Free energy of a sixteen-vertex model on the square lattice

Each edge of the infinite square lattice is empty (0) or carries a bond (1). A vertex has Boltzmann weight 1 with no bond, one bond, two bonds in line or two bonds at a right angle; 2 with three bonds; 3 with four bonds. Bound κ = lim Z^(1/N), where Z sums these weights on a rectangle of N vertices, with the outgoing edges free. The free energy per vertex is −kT ln κ.

Bounds are rounded outwards (lower ones down, upper ones up), and the gaps between them come from the printed numbers.

Let λₙ and μₙ be the growth factors of Z per row on an open strip and on a cylinder, with rows of n vertices. Building Z column by column instead uses a matrix S that is symmetric, because the weights are mirror symmetric. Rayleigh's principle for S, with half of a strip as trial vector, gives κ^(n−m) ≥ λₙ/λₘ for even m < n, and tr Sⁿ gives κⁿ ≤ μₙ for even n (Calkin–Wilf).

Each growth factor is the top eigenvalue of a transfer matrix T, in which a row stands for the n edges that lead to the next. Rows equivalent under spatial symmetry form one class. Entry (i, j) sums the weights of all rows of class j that can follow one of class i.

With no vertices a row is one free edge, so λ₀ = 2.
Strip of 1, on 0, 1: T = [4 5; 5 8], so λ₁ = 6 + √29 ≈ 11.385.
Strip of 2, on 00, 01, 11: T = [8 20 13; 10 29 21; 13 42 34] has the characteristic factor x³ − 71x² + 239x − 51, so λ₂ ≈ 67.469.
Cylinder of 2, joined both ways round, on 00, 01, 11: T = [4 10 7; 5 15 11; 7 22 18] has the characteristic factor x³ − 37x² + 61x − 17, so μ₂ ≈ 35.285.
Strip of 3, on 000, 001, 010, 011, 101, 111: T = [16 40 20 52 25 34; 20 57 26 76 40 55; 20 52 32 84 34 55; 26 76 42 123 55 89; 25 80 34 110 64 89; 34 110 55 178 89 144] maps (4, 6, 6, 9, 9, 14) to (1593, 2392, 2416, 3660, 3596, 5545), so 5545/14 ≤ λ₃ ≤ 3660/9. Numerically, λ₃ ≈ 400.48.
Cylinder of 3, on 000, 001, 011, 111: T = [8 30 39 18; 10 42 60 29; 13 60 92 47; 18 87 141 76] maps (15, 23, 35, 54) to (3147, 4782, 7333, 11310), so 4782/23 ≤ μ₃ ≤ 3147/15. Numerically, μ₃ ≈ 209.20.
Strip of 4, on 0000, 0001, 0010, 0011, 0101, 0110, 0111, 1001, 1011, 1111: T = [32 80 80 104 100 52 136 50 130 89; 40 114 102 149 145 68 199 80 209 144; 40 102 116 152 148 84 220 65 194 144; 52 149 152 225 215 110 322 105 314 233; 50 145 148 215 217 110 322 104 312 233; 52 136 168 220 220 136 356 89 288 233; 68 199 220 322 322 178 521 144 466 377; 50 160 130 210 208 89 288 128 336 233; 65 209 194 314 312 144 466 168 505 377; 89 288 288 466 466 233 754 233 754 610] maps (4, 6, 6, 9, 9, 9, 14, 9, 14, 21) to (9435, 14170, 14329, 21706, 21541, 21926, 33215, 21284, 32631, 50316), so 32631/14 ≤ λ₄ ≤ 21926/9. Numerically, λ₄ ≈ 2377.4.
Cylinder of 4, on 0000, 0001, 0011, 0101, 0111, 1111: T = [16 80 104 50 136 47; 20 109 152 74 212 76; 26 152 225 110 330 123; 25 148 220 111 330 123; 34 212 330 165 513 199; 47 304 492 246 796 322] maps (4, 6, 9, 9, 14, 22) to (4868, 7408, 11357, 11293, 17423, 26882), so 4868/4 ≤ μ₄ ≤ 11357/9. Numerically, μ₄ ≈ 1241.8.

Each eigenvalue lies between a Rayleigh quotient and the largest ratio (Tv)ᵢ/vᵢ of a positive vector (Collatz–Wielandt), and what follows uses those enclosures unrounded, or the exact values. The table takes the best m, and gives the least gap so far in ln κ over the estimated entropy, Δ ≈ 1.21 per vertex.
n | m | κ ≥ | κ ≤ | gap/Δ | time
1 | 0 | 5.6925 | – | – | <0.01 s
2 | 0 | 5.8081 | 5.9402 | 1.9% | <0.01 s
3 | 2 | 5.9358 | – | 0.061% | <0.01 s
4 | 2 | 5.93603 | 5.93625 | 0.0031% | <0.01 s
5 | 4 | 5.9362449 | – | 7.1×10⁻⁵% | <0.01 s
6 | 4 | 5.9362452590 | 5.9362455695 | 4.3×10⁻⁶% | <0.01 s
7 | 6 | 5.9362455664 | – | 4.3×10⁻⁸% | <0.01 s

The trial vector may also weight the states 0, 1 along each side of the strip: (2, 3) lifts √(λ₂/λ₀) from 5.80813 to 5.93587, and (2, 3) lifts √(λ₄/λ₂) from 5.93603972 to 5.93624503.

Altogether 5.9362455664 ≤ κ ≤ 5.9362455695, so 1.78107687401 ≤ ln κ ≤ 1.78107687454. With all weights raised to the powers 1 ∓ 0.0001, μ₆ gives κ ≤ 5.9359048090 and κ ≤ 5.9365863719. As ln κ is convex in that power, chords to κ ≥ 5.9362455664 bound its slope, the mean log weight per vertex: 0.574044 ≤ ⟨ln w⟩ ≤ 0.574094. So the entropy has 1.206982 ≤ ln κ − ⟨ln w⟩ ≤ 1.207033.